TM gap above band 4 of a square photonic crystal of round rods, with plane group p4

Light in the plane of an infinite crystal obeys −∇²E = (2πν)² εE, for the field perpendicular to the plane, where ν is 1 over the vacuum wavelength. The cell is spanned by perpendicular vectors of length 1. With centres in fractional coordinates, ε = 4 in discs of radius 0.14 centred at (0.15, 3/4), (1/4, 0.15), (3/4, 0.85) and (0.85, 1/4); and ε = 1 elsewhere. Bound max ν₄(k) and min ν₅(k) over the Brillouin zone.

Bounds, including that on |k|, are rounded outwards (lower ones down, upper ones up). So are the percentages that bound gap/midgap, which come from the printed bounds on ν.

Wave vectors are listed in the reciprocal basis, so exp(2πi G·r) is periodic for integers G = (h, j), and |G|² = h² + j². The discs fill f = 4×π×0.14² ≈ 0.2463 of the cell. So ε has mean 1.739 and Fourier coefficients 3 × f F S, where F = 2J₁(x)/x at x = 2π|G| × radius, and S is the mean of exp(−2πi G·r) over the centres. These are the first few, with each entry calculated from unrounded values:

G | G² | x | F | S | coefficient
(1, 0) | 1 | 0.88 | 0.906 | 0.294 | 0.197
(1, 1) | 2 | 1.24 | 0.819 | 0 | 0
(2, 0) | 4 | 1.76 | 0.660 | −0.655 | −0.319
(2, 1) | 5 | 1.97 | 0.588 | 0.182 | 0.079
(1, 2) | 5 | 1.97 | 0.588 | −0.769 | −0.334
(2, 2) | 8 | 2.49 | 0.402 | 0.309 | 0.092
(3, 0) | 9 | 2.64 | 0.348 | −0.476 | −0.122

Write [g] for a function's matrix in the kept plane waves. Ritz's method, with [ε], gives upper bounds. By Cauchy–Schwarz, multiplication by a positive g is at least the operator that is [1/g]⁻¹ on those waves and 0 on the rest. Apply that to g = c − ε, with a constant c > 4. The omitted waves then decouple and see ε = c. So replacing [ε] by c − [1/g]⁻¹ gives lower bounds, so long as each omitted wave has |k + G|² ≥ cν².

Symmetry and time reversal leave 1/4 of the zone, a triangle with corners Γ = (0, 0), M = (1/2, 1/2) and M′ = (1/2, −1/2). There |k| ≤ 0.7072, so c = (least omitted |G| − 0.7072)²/1.1², rounded down, serves up to ν = 1.1. Where a coarse search puts the edges:

waves | next G² | c | ν₄ at (1/8, 1/8) | ν₅ at Γ | time
13 | 5 | 1.93 | ≤ 0.794, no lower bound | ≤ 0.863, no lower bound | 3 ms
45 | 16 | 8.96 | [0.757, 0.770] | [0.830, 0.851] | 9 ms
137 | 45 | 29.7 | [0.7668, 0.7686] | [0.8455, 0.8476] | 44 ms
349 | 113 | 81.3 | [0.76803, 0.76842] | [0.84690, 0.84737] | 0.4 s

With 349 waves, the symmetry points and corners have:

k | vacuum ν² | ν₄ | ν₅
Γ | 0, 1 (×4) | [0.754, 0.756] | [0.846, 0.848]
X = (1/2, 0) | 1/4 (×2), 5/4 (×4) | [0.753, 0.754] | [0.939, 0.940]
M | 1/2 (×4), 5/2 (×8) | [0.585, 0.586] | [1.028, 1.030]

The quadratic form is convex in k. So on a triangle, the top Ritz value in the centre's four lowest states is greatest at a corner, and bounds ν₄ from above. Five triangles give ν₄ ≤ 0.8093:

corners | its ν there
Γ, (1/4, 1/4), (1/2, 0) | 0.8020, 0.7725, 0.7933
Γ, (1/2, 0), (1/4, −1/4) | 0.8079, 0.7736, 0.7736
(1/4, −1/4), (1/2, 0), M′ | 0.7514, 0.8093, 0.6044
(1/4, 1/4), (1/2, 1/4), (1/2, 0) | 0.7470, 0.6922, 0.7932
(1/4, 1/4), M, (1/2, 1/4) | 0.7588, 0.5920, 0.6881

For ν₅, take the lower-bound form, replace it by its tangent in k at the centre, and add a large penalty, of rank four, on its own four lowest states there. The least eigenvalue is then at most ν₅², and concave in k, so it's least at a corner. Five triangles give ν₅ ≥ 0.7873:

corners | its ν there
Γ, (1/4, 1/4), (1/4, 0) | 0.8081, 0.9245, 0.8822
Γ, (1/2, 0), (1/4, −1/4) | 0.7873, 0.8895, 0.9106
(1/4, −1/4), (1/2, 0), M′ | 0.9375, 0.8636, 1.0002
(1/4, 0), (1/4, 1/4), (1/2, 0) | 0.8808, 0.9315, 0.9241
(1/4, 1/4), M, (1/2, 0) | 0.9361, 0.9997, 0.8755

Now bisect the worst cell repeatedly, each half keeping its parent's bound if that is better.

triangles | max ν₄ ≤ | min ν₅ ≥ | gap/midgap ≥ | time
1 + 1 | 0.9132 | 0.7195 | not proved | 0.1 s
5 + 5 | 0.8093 | 0.7873 | not proved | 0.7 s
20 + 20 | 0.7787 | 0.8464 | 8.3% | 2.7 s
80 + 80 | 0.7696 | 0.8469 | 9.5% | 11 s
240 + 80 | 0.7693 | 0.8469 | 9.6% | 15 s

So 0.7693 < ν < 0.8469 has no TM mode. Conversely ν₄ ≥ 0.7688 at (3/16, −3/32) and ν₅ ≤ 0.84737 at Γ, which encloses both edges and limits the ratio to 9.8%. Before rounding, the cutoff's uncertainty in those two levels makes up 92% of the enclosures' combined width. Those two Ritz states hold 83% and 37% of their electric energy where ε = 4.

TE modes fill this gap: band 4 runs from below 0.612 at M to above 0.925 at X = (1/2, 0).

With 145 waves and other sizes:

radius | max ν₄ | min ν₅
0.125 | [0.799, 0.804] | [0.877, 0.880]
0.135 | [0.776, 0.781] | [0.855, 0.859]
0.145 | [0.756, 0.761] | [0.832, 0.836]
0.155 | [0.738, 0.742] | [0.808, 0.812]

Raising ε anywhere lowers every frequency, so 0.804 < ν < 0.808 stays free of TM modes even if each radius errs independently by up to 0.015.